Spin-3/2 Ising model on the strained honeycomb lattice, with J₁, J₂, h and D

The infinite strained honeycomb lattice has sites (0,0), (0,2), repeated with periods (1,3) and (−1,3), with metric R² = 4x² + y². Each site has a doubled spin S = ±1 or ±3, and H = Σ J SᵢSⱼ + Σ D Sᵢ² − Σ h Sᵢ, counting each pair once, with couplings labelled by symmetry class.

class | R² | example | pairs per site
1 | 4 | (0,0) to (0,2) | 1/2
2 | 5 | (1,−1) to (0,0) | 1

Bound the ground-state energy per site, E₀, for (J₁, J₂, h, D) = (5, 4, 39, 2), (3, −1, 1, 1), (−3, 1, 2, 1) and (−12, −3, 1, 2).

With spatial averages M = ⟨S⟩, Q = ⟨S²⟩ and C = ⟨SᵢSⱼ⟩, the energy per site is E = (1/2)J₁C₁ + J₂C₂ − hM + DQ. An inequality that holds in every state of a small cluster can be averaged over all the cluster's symmetry images. That makes it a linear constraint on these moments in any configuration, periodic or not. Below, a, b, c, … are the values on a cluster's sites, in order, and brackets give the classes of their pairs. Each step adds a constraint that the last optimum violates, and minimizes E again. The steps were picked from a wider search, with the final certificate known.

For (5, 4, 39, 2), E = −39M + 2Q + (5/2)C₁ + 4C₂. Term by term, E ≥ −347/2 at the moments (M, Q, C₁, C₂) = (3, 1, −9, −9).
On the site a (0,0), ⟨(a−2)²⟩ = 4 − 4M + Q ≥ 1, as the sum is odd, so L₁ = 3 − 4M + Q ≥ 0. It was −8 at the last optimum; now linear programming gives E ≥ −315/2 at (3, 9, −9, −9).
On (1,−1), (0,0) [in class 2], (a+b−3)² ≥ 1 gives L₂ = 4 − 6M + Q + C₂ ≥ 0. It was −14; now E ≥ −203/2 at (3, 9, −9, 5).
On (0,0), (0,2) [in class 1], (a+b−3)² ≥ 1 gives L₃ = 4 − 6M + Q + C₁ ≥ 0. It was −14; now E ≥ −133/2 at (3, 9, 5, 5).
On the sites of L₂, −3a − 3b + ab ≥ −9 in all 4² states, so L₄ = 9 − 6M + C₂ ≥ 0. It was −4; now E ≥ −101/2 at (3, 9, 5, 9).
On the sites of L₃, −3a − 3b + ab ≥ −9 in all 4² states, so L₅ = 9 − 6M + C₁ ≥ 0. It was −4; now E ≥ −97/2 at (2, 5, 3, 3).
The certificate is E + 97/2 = 2L₂ + 2L₄ + (5/2)L₅, in which no term is negative. From above, a search of periodic cells suggests S = +3 where y ≡ 2 mod 3; otherwise S = −1 (2-site cell). Per cell SᵢSⱼ sums to −3 over 1 and −6 over 2 pairs, and the moments are (1, 5, −3, −3), so E₀ = −97/2.
Relative to the ordering energy (a uniformly random configuration’s energy minus this one’s), 10 + 97/2 = 117/2, the gap went 214%, 186%, 91%, 31%, 3.4%, 0, and dropping one constraint reopens it to 14% (L₄) or 3.4% (L₅). Dropping just L₂ costs nothing. In this structure (0,0) and its periodic copies can each change at no cost, and no two share a term, so the residual entropy is at least (1/2) ln 2 per site.

For (3, −1, 1, 1), E = −M + Q + (3/2)C₁ − C₂. With L₁ to L₅, E ≥ −125/6 at (−2/3, 1, −9, 9).
On the sites of L₃, (a+b−1)² ≥ 1 gives L₆ = −2M + Q + C₁ ≥ 0. It was −20/3; now E ≥ −33/2 at (−3, 3, −9, 9).
On the sites of L₂, (b−a+1)² ≥ 1 gives L₇ = Q − C₂ ≥ 0. It was −6; now E ≥ −27/2 at (0, 9, −9, 9).
The certificate is E + 27/2 = (1/2)L₆ + L₇ + (1/2)(9 − Q) + (9 + C₁). Take S = −3 where y ≡ 0, 5 mod 6; otherwise S = +3 (4-site cell). Per cell SᵢSⱼ sums to −18 over 2 and 36 over 4 pairs, which matches the optimum, so E₀ = −27/2.
Relative to the ordering energy, 5 + 27/2 = 37/2, the gap went 40%, 16%, 0, and dropping one constraint reopens it to 16% (L₇). Dropping just L₆ costs nothing. For general couplings the multipliers are h/2 on L₆, −J₂ on L₇, (h − 2J₂ − 2D)/2 on (9 − Q) and (J₁ − h)/2 on (9 + C₁). Varying h alone, the proof holds for 0 ≤ h ≤ 3.

For (−3, 1, 2, 1), E = −2M + Q − (3/2)C₁ + C₂. With L₁ to L₇, E ≥ −121/6 at (−2/3, 1, 9, −9).
On the sites of L₂, (a+b−1)² ≥ 1 gives L₈ = −2M + Q + C₂ ≥ 0. It was −20/3; now E ≥ −27/2 at (1, 1, 9, 1).
The certificate is E + 27/2 = L₈ + (3/2)(9 − C₁). Take S = −3 where x ≡ 0 mod 2; otherwise S = +3 (4-site cell). Per cell SᵢSⱼ sums to 18 over 2 and −36 over 4 pairs, and the moments are (0, 9, 9, −9), so E₀ = −27/2.
Relative to the ordering energy, 5 + 27/2 = 37/2, the gap went 36%, 0, and dropping one constraint reopens it to 36% (L₈). The simpler choice of S = +3 everywhere has moments (3, 9, 9, 9), so the certificate's nonzero term is L₈ = 12, and it lies 12 above the lower bound.

For (−12, −3, 1, 2), E = −M + 2Q − 6C₁ − 3C₂. With L₁ to L₈, E ≥ −66 at (3, 9, 9, 9).
The certificate is E + 66 = 2L₇ + (3 − M) + 6(9 − C₁) + (9 − C₂). Take S = +3 everywhere. Per cell SᵢSⱼ sums to 9 over 1 and 18 over 2 pairs, which matches the optimum, so E₀ = −66.
Relative to the ordering energy, 10 + 66 = 76, dropping one constraint reopens the gap to 18% (L₇). As Q = 9 + L₇ − (9 − C₂), and Q ≤ 9 always, any configuration within ε of E₀ has 9 − ε ≤ Q ≤ 9.

The searches whose results were kept took 0.1 s.